The one-dimensional exponential model of H₅⁺

Four electrons on a continuous line repel by w(r) = exp(−r/3), in atomic units. Fixed nuclei of charges 1, 1, 1, 1 and 1 at x = −5.5, −4, −2.5, 1.5 and 5.5 attract each with v(x) = −exp(−|x + 5.5|/3) − exp(−|x + 4|/3) − exp(−|x + 2.5|/3) − exp(−|x − 1.5|/3) − exp(−|x − 5.5|/3). E is the lowest singlet, and E′ the lowest triplet. Nuclear repulsion is not included.

Bounds, including those on v and orbital energies, are rounded outwards (lower ones down, upper ones up). Gaps come from the printed numbers.

Cutting the line at ±15 with Neumann conditions can only lower E, and v ≥ −0.089 outside. With one, two, three or four electrons out there, their repulsion dropped and the rest bounded as below, the energy is at least −4.736 − 0.089 = −4.825, −3.617 − 2 × 0.089 = −3.795, −2.130 − 3 × 0.089 = −2.397 or −4 × 0.089 = −0.356. So a lower bound for |x| < 15 holds on the whole line, up to −4.825.

At the nuclei, v(−5.5) = −1 − exp(−0.5) − exp(−1) − exp(−7/3) − exp(−11/3) = −2.097, v(−4) = −exp(−0.5) − 1 − exp(−0.5) − exp(−11/6) − exp(−19/6) = −2.415, v(−2.5) = −exp(−1) − exp(−0.5) − 1 − exp(−4/3) − exp(−8/3) = −2.307, v(1.5) = −exp(−7/3) − exp(−11/6) − exp(−4/3) − 1 − exp(−4/3) = −1.784 and v(5.5) = −exp(−11/3) − exp(−19/6) − exp(−8/3) − exp(−4/3) − 1 = −1.401. Inside the cuts, orbitals 1 to 6 have energies of at least −2.130, −1.720, −1.499, −1.272, −1.113, −0.923. Dropping w gives E ≥ −2 × 2.130 − 2 × 1.720 = −7.700.

A preliminary trial state gives E ≤ −5.44. Bazley's inequality w ≥ P[P(w + c)⁻¹P]⁻¹P − c holds for any projection P and shift c > 0. If P keeps the orbital products with energy under the cutoff −5.44 + 6c, all others stay at or above −5.44, and a finite matrix gives the bound. Projected singly, the pairs in the orbitals (1,1,2,2), even or odd under exchange, would trade means for harmonic means:
pair | number | ⟨w⟩ | 1/⟨1/(w + 0.02)⟩ − 0.02
(1,1) even | 1 | 0.693 | 0.630
(1,2) odd | 3 | 0.544 − 0.102 ≈ 0.442 | 0.378
(1,2) even | 1 | 0.544 + 0.102 ≈ 0.646 | 0.543
(2,2) even | 1 | 0.514 | 0.367
First order is about −7.700 + 0.693 + 3 × 0.442 + 0.646 + 0.514 ≈ −4.521. The cutoff −5.32 keeps 172 singlets and gives −5.458. The best trial state's main configurations in the first eight orbitals have these uncertified weights.
orbitals | energy | in that matrix's lowest state | in the best trial state
(1,1,2,5) | −2 × 2.130 − 1.720 − 1.113 = −7.093 | 0.2027 | 0.1998
(1,1,3,5) | −2 × 2.130 − 1.499 − 1.113 = −6.872 | 0.1509 | 0.1506
(1,1,2,4) | −2 × 2.130 − 1.720 − 1.272 = −7.252 | 0.1328 | 0.1316
(1,1,3,4) | −2 × 2.130 − 1.499 − 1.272 = −7.031 | 0.0975 | 0.0978
(1,1,2,3) | −2 × 2.130 − 1.720 − 1.499 = −7.479 | 0.0910 | 0.0905
(1,1,3,6) | −2 × 2.130 − 1.499 − 0.923 = −6.682 | 0.0548 | 0.0547
(1,1,3,3) | −2 × 2.130 − 2 × 1.499 = −7.258 | 0.0460 | 0.0464
all others | – | 0.2243 | 0.2286

Rayleigh–Ritz with walls at ±15 gives upper bounds, and gaps are relative to w's effect, 2.25.
c | cutoff | Neumann states | lower | upper | gap | time
0.02 | −5.32 | 172 | −5.4574 | −5.4502 | 0.32% | 90 ms
0.15 | −4.54 | 503 | −5.4545 | −5.4520 | 0.11% | 0.21 s
0.3 | −3.64 | 1391 | −5.4536 | −5.4523 | 0.058% | 1.1 s
So −5.4536 ≤ E ≤ −5.4523. Removing electrons in turn (the least spin is lowest, by Lieb–Mattis) leaves H₅²⁺ in [−4.73476, −4.73397], costing 0.71754 to 0.71963, then H₅³⁺ in [−3.61621, −3.61618], costing 1.11776 to 1.11858, then H₅⁴⁺ in [−2.12907, −2.12906], costing 1.48711 to 1.48715.

The same method encloses the other state.
state | bound without w (inside the cuts) | main orbitals and weight | lower | upper | minus E
lowest triplet | −7.479 | (1,1,2,5), 27% | −5.4351 | −5.4331 | [0.0172, 0.0205]

Moving the five nuclei gives:
spacings | nuclear repulsion | that plus E | E′ − E
0.5, 0.5, 3, 3 | 4.0671 | [−2.6838, −2.6804] | [0.0766, 0.0835]
1, 1, 3.5, 3.5 | 3.1685 | [−2.8891, −2.8864] | [0.0360, 0.0414]
1.5, 1.5, 4, 4 | 2.50218 | [−2.9515, −2.9501] | [0.0172, 0.0205]
2, 2, 4.5, 4.5 | 1.9985 | [−2.9517, −2.9500] | [0.0076, 0.0115]
3, 3, 5.5, 5.5 | 1.3097 | [−2.89313, −2.89242] | [0.00125, 0.00336]
So along this path the total has a local minimum between (1, 1, 3.5, 3.5) and (3, 3, 5.5, 5.5).